A bulk donor with uniaxial chiral spin–orbit coupling, in a Zeeman field

In effective atomic units, H = ½p² + 0.2(σ_xp_x + σ_yp_y) + σ_zp_z − ½σ_z − 1/r, with Pauli matrices σ. Enclose E, the second level with J_z = L_z + σ_z/2 = 1/2, in the 3D continuum.

Bounds are rounded outwards (lower ones down, upper ones up). Gaps and percentages come from the printed numbers.

Without the attraction, H₀ has the lowest band ½p² − √((0.2p_x)² + (0.2p_y)² + (p_z − 0.5)²). At its minimum the spin lies along the field, and the energy is E₀ = −1²/2 − 0.5 = −1.

Giving 0.165p² to the attraction puts its second level in this sector, n = 2, at −0.125/0.33. Then the band of H₀ − 0.165p² starts at −1²/1.34 − 0.5 = −167/134. Together, E ≥ −1.6251.

To prove E ≥ ε, show that H − ε has at most one negative eigenvalue. For a share t of the kinetic energy, write H − ε = [t(p² + λ²)/2 − 1/r] + W. The bracket is diagonal in the Sturmians, which are Coulomb functions with the common exponent λ and ⟨1/r⟩ = 1, here times i^ℓ. Its entries are tλn − 1, with n = radial nodes + ℓ + 1, so only the first few are negative. If W ≥ 0, then W ≥ WP(PWP)⁻¹PW for any projector P (Aronszajn), and with P on a few Sturmians that leaves a finite matrix.

Now P takes all Sturmians with n ≤ N. The upper bound is Rayleigh–Ritz's in the same shells, with its own λ, and both are checked in interval arithmetic.
N | functions | λ | t | lower | upper | gap/binding | seconds, given λ
2 | 4 | 1.4 | 0.26 | −1.44 | −0.62 | 6.4 | 0.01
3 | 9 | 1.2 | 0.24 | −1.34 | −0.85 | 3.8 | 0.01
5 | 25 | 1.2 | 0.17 | −1.225 | −1.044 | 1.4 | 0.01
7 | 49 | 1.2 | 0.13 | −1.176 | −1.100 | 0.60 | 0.01
10 | 100 | 1.2 | 0.107 | −1.1370 | −1.1217 | 0.12 | 0.03
14 | 196 | 1.2 | 0.1 | −1.12817 | −1.12660 | 0.012 | 0.05
20 | 400 | 1.2 | 0.099 | −1.127330 | −1.127309 | 1.6e-4 | 0.2
25 | 625 | 1.2 | 0.099 | −1.12731987 | −1.12731948 | 3.1e-6 | 0.5
The binding energy obeys 0.12731948 ≤ E₀ − E ≤ 0.12731987, and relative gaps use its lower end. The earlier lower bound falls short of the best upper one by 391% (shared kinetic energy).

Keeping only the lowest angular momenta, at N = 14 and the same λ, with t searched afresh:
max ℓ | its weight in ψ at N = 25 (uncertified) | lower | upper
0 | 0.0699 | −1.67 | −0.62
1 | 0.0457 | −1.42 | −0.89
2 | 0.0993 | −1.30 | −1.01
3 | 0.1654 | −1.227 | −1.074
4 | 0.1809 | −1.186 | −1.100

The best Ritz function's moments (uncertified) are ⟨1/r⟩ ≈ 0.255, ⟨r⟩ ≈ 5.79, ⟨σ_xp_x + σ_yp_y⟩ ≈ −0.0237, ⟨σ_zp_z⟩ ≈ −0.997 and ⟨σ_z⟩ ≈ 0.998.

Other levels, bounded the same way:
sector | level | lower | upper | level − E ≥ | ≤
J_z = −1/2 | 1 | −1.12828 | −1.12826 | −0.00097 | −0.00094
J_z = 3/2 | 1 | −1.12768 | −1.12767 | −0.00037 | −0.00035
J_z = 1/2 | 1 | −1.50756 | −1.50755 | −0.38025 | −0.38023

Varying a factor on the coupling:
factor | E₀ | binding at least | at most
0.3 | −0.545 | 0.12540 | 0.12541
0.7 | −0.745 | 0.12660 | 0.12661
1 | −1 | 0.12731 | 0.12732
1.4 | −1.48 | 0.1273 | 0.1286